How heavy a negative particle must be to bind to (μ⁻, p)

Particle 1 is μ⁻ with mass 1, and particle 3 is p with mass 8.88, in units of the muon's mass. Particle 2 has particle 1's charge and a mass m ≤ 1. All are nonrelativistic point charges in continuous space, and with ħ = e = 1,
H = p₁²/2 + p₂²/(2m) + p₃²/17.76 − 1/r₁ − 1/r₂ + 1/r₁₂,
where r₁ and r₂ are measured from particle 3 and p₃ = −p₁ − p₂. H has a level below the 1s energy of (μ⁻, p) exactly when m exceeds a critical mass m*. Enclose m*.

Bounds are rounded outwards (lower ones down, upper ones up), with the k from which M ≥ 0 rounded up and each k at which ⟨M⟩ = 0 down. The bounds on m* and their gap come from the printed numbers.

Scaling. The pair's reduced mass is 0.898785. In its Bohr units, with k = 0.898785/m, binding means that M = 0.898785p₁²/2 + k p₂²/2 + 0.101215p₃²/2 − 1/r₁ − 1/r₂ + 1/r₁₂ + ½ has a negative level.

No binding. M is linear in the inverse masses, so it is 0.898785 times a system with particle 3 fixed plus 0.101215 times one with particle 1 fixed, and k can be shared out between them. In the first, Cauchy–Schwarz gives 1/r₁₂ ≥ Π/d(r₂), where Π projects on particle 1's 1s state, in which r₁₂ has the mean d(r) = r + 1/r − (1/r + ½)exp(−2r). The zero-energy solution in 1/d − 1/r has no node at k = 1.58, and outside Π the energy is at least ⅜ − 1/3.16 > 0. In the second, particle 3's energy is at least the certified H₂⁺ curve, in which the zero-energy solution has no node at k = 1.39. So M ≥ 0 from k = 0.898785 × 1.58 + 0.101215 × 1.39 ≤ 1.561 on, and m* ≥ 0.5757.

Binding. A trial function has ⟨M⟩ < 0 for every k below the one at which ⟨M⟩ vanishes, and the largest such k is a generalized eigenvalue. That proves binding only if k ≥ 0.898785, since for m > 1 the pair (2, 3) would set the threshold. The functions are
ψ = P(Ω) exp(−r₁ − 0.32r₂) + P(Ω) exp(−0.69r₁ − r₂) + P(Ω − 1) exp(−r₁ − 0.016r₂),
where each P(n) is any polynomial of degree n in r₁, r₂, r₁₂ (absent for n < 0).
Ω | terms | ⟨M⟩ = 0 at k | m* ≤ | ⟨r₁⟩ | ⟨r₂⟩ | seconds
0 | 2 | 0.8686 | none | 1.73 | 3.23 | 0.01
1 | 9 | 1.0959 | 0.8202 | 1.51 | 87.8 | 0.01
2 | 24 | 1.1209 | 0.8019 | 1.52 | 66.9 | 0.03
3 | 50 | 1.1284 | 0.7966 | 1.51 | 140 | 0.1
4 | 90 | 1.1289 | 0.7962 | 1.51 | 150 | 0.3
5 | 147 | 1.1297 | 0.7956 | 1.51 | 195 | 0.8
6 | 224 | 1.1299 | 0.7955 | 1.51 | 223 | 2
7 | 324 | 1.1301 | 0.7954 | 1.51 | 259 | 5
The mean distances are the trial function's. At Ω = 5, leaving out exp(−0.69r₁ − r₂) gives k = 1.1254 and leaving out exp(−r₁ − 0.016r₂) gives k = 1.1044.

So 0.5757 ≤ m* ≤ 0.7954, a gap of 28% of the upper end. For some real particles:
particle 2 | m | k | verdict
e⁻ | 0.004836 | 186 | doesn't bind
μ⁻ | 1 | 0.899 | binds